Bounds on the spin states of a linear bridge between formally t₂g¹ and t₂g⁵ ions

The cluster has eight orbitals and 10 electrons, with model parameters in eV:
- ion A: orbitals xz, yz and xy at ε = 1.8, with xy raised by 0.3; U = 4, J = 0.6
- ligand L: orbitals x and y at ε = 0; no interaction
- ion B: orbitals xz, yz and xy at ε = −10, with xz and yz raised by 0.3; U = 4, J = 0.6
Each atom has Σ εᵢnᵢ + U Σ nᵢ↑nᵢ↓, plus Kanamori's (U − 5J/2)nᵢnⱼ − 2J Sᵢ·Sⱼ + J(c†ᵢ↑c†ᵢ↓cⱼ↓cⱼ↑ + h.c.) for each pair of its orbitals. The hopping −t Σσ (c†ᵢσ cⱼσ + h.c.) has t = 0.5 for A(xz)–L(x), A(yz)–L(y), B(xz)–L(x) and B(yz)–L(y).

E(S) is this finite model's lowest energy with total spin S, measured from −19.3 eV, the rounded minimum without hopping. Which spin is lowest, and how much of the Hilbert space does a proof need?

Bounds are rounded outwards (lower ones down, upper ones up, after a tiny safety margin that can shift even round values). Unless stated otherwise, differences and percentages come from the printed numbers, and those marked ≤ are rounded up.

Write n(s) for an atom with n electrons and spin s. The atomic multiplets used below are
- A: 0(0) at 0; 1(1/2) at 1.8; 2(1) at 5.8; 2(0) at 7, 7.351 and 9.049
- L: 0 for any filling
- B: 4(1) at −23.2; 4(0) at −22; 5(1/2) at −21.1; 6(0) at −16.8

Sort the states of spin S into classes by the multiplet on each atom. If a state's parts have lengths xₖ, then ⟨H⟩ ≥ Σ fₖxₖ² − 2Σ τₖₗxₖxₗ, where fₖ is class k's atomic energy and τₖₗ, for l < k, is the norm of the hopping between two classes. So this comparison matrix's lowest eigenvalue bounds E(S) from below. H also conserves the parity of the electron count in each of {A(xz), L(x), B(xz)}, {A(yz), L(y), B(yz)}, A(xy) and B(xy), so each parity sector can have its own matrix, and E(S) is at least the least of their bounds. Numerically a lowest state lies in (even, even, even, even) for S = 0 and 1. There the matrix has 105 classes for S = 0 and 83 classes for S = 1, of which the table lists the main ones.

class | A L B | f | τ to earlier rows, S = 0 | τ to earlier rows, S = 1 | x² at the bound, S = 0 | true weight
1 | 1(1/2) 4(0) 5(1/2) | 0 | – | – | 0.940 | 0.941
2 | 2(1) 4(0) 4(1) | 1.9 | – | – | 0.003 | 0.003
3 | 0(0) 4(0) 6(0) | 2.5 | – | no such state | 0.002 | 0.002
4 | 2(0) 4(0) 4(1) | 3.1 | no such state | – | – | –
5 | 2(1) 4(0) 4(0) | 3.1 | no such state | – | – | –
6 | 2(1) 3(1/2) 5(1/2) | 4 | 0.612 to 1, 0.707 to 2 | 0.612 to 1, 0.707 to 2, 0.707 to 5 | 0.025 | 0.024
7 | 1(1/2) 3(1/2) 6(0) | 4.3 | 0.500 to 1, 1.00 to 3 | 0.500 to 1 | 0.016 | 0.016
8 | 2(0) 4(0) 4(0) | 4.3 | – | no such state | 0.0002 | 0.0002
9 | 2(0) 3(1/2) 5(1/2) | 5.2 | 0.500 to 1, 0.707 to 8 | 0.500 to 1, 0.707 to 4 | 0.009 | 0.009
10 | 2(0) 3(1/2) 5(1/2) | 5.551 | 0.250 to 1 | 0.250 to 1 | 0.002 | 0.002
11 | 2(0) 3(1/2) 5(1/2) | 7.249 | 0.250 to 1 | 0.250 to 1 | 0.001 | 0.001
12 | 2(1) 2(0) 6(0) | 8.3 | no such state | 0.707 to 6, 0.500 to 7 | – | –
13 | 2(1) 2(1) 6(0) | 8.3 | 0.707 to 6, 0.866 to 7 | 0.707 to 6, 0.707 to 7 | 0.0007 | 0.0007
14 | 2(0) 2(0) 6(0) | 9.5 | 0.707 to 7, 0.707 to 9 | no such state | 0.0003 | 0.0003
the rest | … | … | … | … | 0.0008 | 0.0004

With their entries unrounded, the whole matrices' lowest eigenvalues are at least −0.2355 and −0.2354. Next, keep all states below a cut in f. Alone they give an upper bound. Keeping their coupling to the rest, whose own block is replaced by floors from its comparison matrix, gives a lower bound. For S = 0 the cuts keep 9, 19, 98, 140 and 450 of 1176 states. The last row is a verified diagonalization, and the others took 22 s in all.

method | E(0) | E(1)
classes by charge alone | ≥ −0.326 | ≥ −0.318
classes by multiplet | ≥ −0.236 | ≥ −0.241
classes by multiplet and parity | ≥ −0.236 | ≥ −0.236
cut at 1 eV | [−0.236, 0.001] | [−0.236, 0.001]
cut at 3 eV | [−0.236, 0.001] | [−0.236, 0.001]
cut at 6 eV | [−0.236, −0.212] | [−0.222, −0.205]
cut at 10 eV | [−0.234, −0.228] | [−0.221, −0.216]
cut at 16 eV | [−0.233, −0.232] | [−0.220, −0.219]
all states | [−0.2326, −0.2325] | [−0.2194, −0.2193]

For S = 0 the multiplet bound in the sector shown misses the last row's upper end by 0.003 eV, or 1.3% of |E(0)|, which measures the gain from hopping. Making the true state's couplings between classes all negative accounts for 9% of the unrounded slack; that part is interference around loops of classes. The ground state is a singlet, as the same diagonalization puts the spins not shown at or above 1.62 eV, and the triplet is 13.1 to 13.3 meV higher. Given its upper bound, the rows down to the cut at 6 eV already exclude the other spin shown.

With every hopping scaled, the bound by multiplet and parity and a Lanczos vector give these brackets.

factor | E(0) | E(1) | width/|E(0)|
0.25 | [−0.01381, −0.01379] | [−0.01381, −0.01373] | ≤0.15%
0.5 | [−0.05597, −0.05578] | [−0.05593, −0.05493] | 0.34%
1.5 | [−0.569, −0.552] | [−0.572, −0.491] | 3.1%
2 | [−1.082, −1.033] | [−1.299, −0.866] | 4.7%